One electron in B₂He₄¹⁷⁺, with neighbouring nuclei 0.5 bohr apart

Nuclei of charges 5, 5, 2, 2, 2 and 2 are fixed at the corners ±x, ±y and ±z of a regular octahedron of edge 0.5 bohr. In atomic units and in the continuum, an electron has h = −∇²/2 − Σ Zₖ/rₖ. Bound its lowest level E.

Final and intermediate bounds are rounded outwards (lower ones down, upper ones up), with their coefficients and those of P rounded in the safe direction and distances between nuclei down. Gaps come from the printed bounds.

1. The united atom. With kinetic shares 5/18, 5/18, 1/9, 1/9, 1/9, 1/9, h is an average of atoms of charge 18, so E ≥ −18²/2 = −162.

2. One function on each nucleus. With K = (κ² − ∇²)/2, each 1/rₖ is K/κ on e^(−κrₖ) and at most K/(2κ) on its K-orthogonal complement (Coulomb Sturmians). In K's inner product their normalized overlap is S = (1 + κd)e^(−κd) at distance d. So h's nth level is at least −κ²/2 if Σ Zₖ + λₙ ≤ 2κ, where λₙ is the nth largest eigenvalue of SₖₗZₗ.
At κ = 11.6, S is at most 0.0206 (d = 0.5) and 0.0026 (d = 0.5√2), and λ₁ is at most the largest row sum with the weights 1, 1, 0.07, 0.07, 0.07, 0.07:
nuclei 1 and 2: 5 + 0.56·0.0206 + 5·0.0026 ≤ 5.025
nuclei 3, 4, 5 and 6: 2 + (10.28·0.0206 + 0.14·0.0026)/0.07 ≤ 5.031
As 18 + 5.031 ≤ 2·11.6, E ≥ −11.6²/2 = −67.28.

3. Sharing between pairs of nuclei. Take a charge 5 from each end of 1–2 and a charge 2 from each end of 3–4, 5–6, and share the kinetic energy in proportion to charge. That makes h an average of diatomics h′ with charges 9 and 9. Rounding a length down only lowers the lowest level of h′ (Lieb and Simon). Let R be a diatomic's length, and r₁ and r₂ the distances to its ends. Put ξ = (r₁ + r₂)/R, η = (r₂ − r₁)/R, x = η² and ψ = (ξ + c)^σ·e^(−pξ)P(x), with σ = 18R/(2p) − 1. Then h′ψ/ψ + 2p²/R² = (GP/P − f)/(2r₁r₂), where y = 1/(ξ + c),
f = σ[2pc + σ + 1 − 2(p(c² − 1) + cσ)y + (σ − 1)(c² − 1)y²] and GP = (1 − x)(p²P − 2P′ − 4xP″) + 4xP′.
By Barta's inequality, P > 0 and GP ≥ P·max f prove that h′ is at least −2p²/R². P comes from the power series, and a polynomial is nonnegative on [0, 1] if its coefficients' running sums are.
R = 0.707, p = 3.68: σ = 12.726/7.36 − 1 ≈ 0.72908, and c = 0.9 gives f ≤ 6.091 + 0.063y + 0.038y² ≤ 6.135 for 0 < y ≤ 1/1.9. P = 1 + 3.7x + 3x² + 1.07x³ + 0.22x⁴ has GP − 6.135P = 0.0074 + 0.06498x + 0.01532x² − 0.081282x³ + 2.97926x⁴ − 2.979328x⁵, with running sums 0.0074, 0.07238, 0.0877, 0.006418, 2.985678, 0.00635. So h′ ≥ −2·3.68²/0.707² ≥ −54.19.
R = 0.707, p = 3.68: σ = 12.726/7.36 − 1 ≈ 0.72908, and c = 0.9 gives f ≤ 6.091 + 0.063y + 0.038y² ≤ 6.135 for 0 < y ≤ 1/1.9. P = 1 + 3.7x + 3x² + 1.07x³ + 0.22x⁴ has GP − 6.135P = 0.0074 + 0.06498x + 0.01532x² − 0.081282x³ + 2.97926x⁴ − 2.979328x⁵, with running sums 0.0074, 0.07238, 0.0877, 0.006418, 2.985678, 0.00635. So h′ ≥ −2·3.68²/0.707² ≥ −54.19.
Hence E ≥ −(5/9)·54.19 − (4/9)·54.19 = −54.19.

4. A ball around each nucleus. For any vector field F, −∇² ≥ div F − F². Take F outward, of size Z(1 − x²) with x = r/a, in disjoint balls of radius a, and zero outside. In a ball that leaves the potential −W, with W ≤ Z²(1 − x²)²/2 + 2Zx/a + Σ Zₖ/(dₖ − ax), summed over the other nuclei at distances dₖ. That sum is convex, so it lies below its chord. The resulting quartic is convex for x ≥ 0.6, and below that x² − x⁴/2 ≥ 0.82x². Outside the balls the attraction is harmonic, so it peaks on a surface, where it's below W. Hence E ≥ −max W.
Nuclei 1 and 2, a = 0.25: the chord runs from 8/0.5 + 5/0.7071 ≤ 23.08 to 8/0.25 + 5/0.4571 ≤ 42.94, so
W ≤ 35.58 + 59.86x − 25x² + 25x⁴/2 ≤ max(35.58 + 0.6·59.86 − 0.36·20.5, 82.94) = 82.94.
Nuclei 3, 4, 5 and 6, a = 0.25: the chord runs from 14/0.5 + 2/0.7071 ≤ 30.83 to 14/0.25 + 2/0.4571 ≤ 60.38, so
W ≤ 32.83 + 45.55x − 4x² + 2x⁴ ≤ max(32.83 + 0.6·45.55 − 0.36·3.28, 76.38) = 76.38.
So E ≥ −82.94.

5. A trial state. Put (3 + 3s + s²)e^(−s) at the centre of charge, with s = 7.7r. Its kinetic energy is (3/22)·7.7², and its potential is 7.7·v(s), with v = 1/s − (1/s + 148/99 + 98s/99 + 4s²/11 + 2s³/27 + 2s⁴/297)e^(−2s).
Charge 18 at distance 0.5√(1/2): s ≤ 2.7224 and v ≥ 0.32795.
So E ≤ (3/22)·7.7² − 7.7·(18·0.32795) ≤ −37.36.

Result: −54.19 ≤ E ≤ −37.36. Relative to the trial state's total binding, 37.36, the gaps are 334% (united atom), 80.1% (Sturmians), 45.0% (pairs of nuclei) and 122% (balls). A Gaussian basis gives −39.43 (uncertified), 14.76 above the lower bound and 2.07 below the upper. The nuclei repel by 96/0.5 + 33/(0.5√2) ≥ 238.66, so the total is at least 184.47, above the −25/2 of separated nuclei.

Second case. Nuclei of charges 5, 5, 2, 2, 2 and 2 are fixed at the corners ±x, ±y and ±z of a regular octahedron of edge 1.2 bohr.

1. The united atom. As in the last case.

2. A ball around each nucleus.
Nuclei 1 and 2, a = 0.6: the chord runs from 8/1.2 + 5/1.697 ≤ 9.614 to 8/0.6 + 5/1.097 ≤ 17.90, so
W ≤ 22.114 + 24.96x − 25x² + 25x⁴/2 ≤ max(22.114 + 0.6·24.96 − 0.36·20.5, 34.574) ≤ 34.58.
Nuclei 3, 4, 5 and 6, a = 0.6: the chord runs from 14/1.2 + 2/1.697 ≤ 12.85 to 14/0.6 + 2/1.097 ≤ 25.16, so
W ≤ 14.85 + 18.98x − 4x² + 2x⁴ ≤ max(14.85 + 0.6·18.98 − 0.36·3.28, 31.83) = 31.83.
So E ≥ −34.58.

3. A trial state. Put e^(−s) at nucleus 1, with s = 5r. Its kinetic energy is (1/2)·5², and its potential is 5·v(s), with v = 1/s − (1/s + 1)e^(−2s).
Charge 5 at the centre: v = 1.
Charge 8 at distance 1.2: s = 6 and v ≥ 0.16665.
Charge 5 at distance 1.2√2: s ≤ 8.4853 and v ≥ 0.11785.
So E ≤ (1/2)·5² − 5·(5 + 8·0.16665 + 5·0.11785) ≤ −22.11.

Result: −34.58 ≤ E ≤ −22.11. Relative to the trial state's total binding, 22.11, the gaps are 633% (united atom) and 56.4% (balls). The nuclei repel by 96/1.2 + 33/(1.2√2) ≥ 99.44, so the total is at least 64.86, above the −25/2 of separated nuclei.

Third case. Nuclei of charges 5, 5, 2, 2, 2 and 2 are fixed at the corners ±x, ±y and ±z of a regular octahedron of edge 3 bohr.

1. The united atom. As in the last case.

2. A ball around each nucleus.
Nuclei 1 and 2, a = 1.5: the chord runs from 8/3 + 5/4.242 ≤ 3.846 to 8/1.5 + 5/2.742 ≤ 7.157, so
W ≤ 16.346 + 9.978x − 25x² + 25x⁴/2 ≤ max(16.346 + 9.978²/(4·20.5), 13.824) ≤ 17.57.
Nuclei 3, 4, 5 and 6, a = 1.5: the chord runs from 14/3 + 2/4.242 ≤ 5.139 to 14/1.5 + 2/2.742 ≤ 10.07, so
W ≤ 7.139 + 7.598x − 4x² + 2x⁴ ≤ max(7.139 + 0.6·7.598 − 0.36·3.28, 12.737) ≤ 12.74.
So E ≥ −17.57.

3. A trial state. Put e^(−s) at nucleus 1, with s = 5r. Its kinetic energy is (1/2)·5², and its potential is 5·v(s), with v = 1/s − (1/s + 1)e^(−2s).
Charge 5 at the centre: v = 1.
Charge 8 at distance 3: s = 15 and v ≥ 0.066666.
Charge 5 at distance 3√2: s ≤ 21.214 and v ≥ 0.047138.
So E ≤ (1/2)·5² − 5·(5 + 8·0.066666 + 5·0.047138) ≤ −16.34.

Result: −17.57 ≤ E ≤ −16.34. Relative to the trial state's total binding, 16.34, the gaps are 891% (united atom) and 7.5% (balls). The nuclei repel by 96/3 + 33/(3√2) ≥ 39.77, so the total is at least 22.2, above the −25/2 of separated nuclei.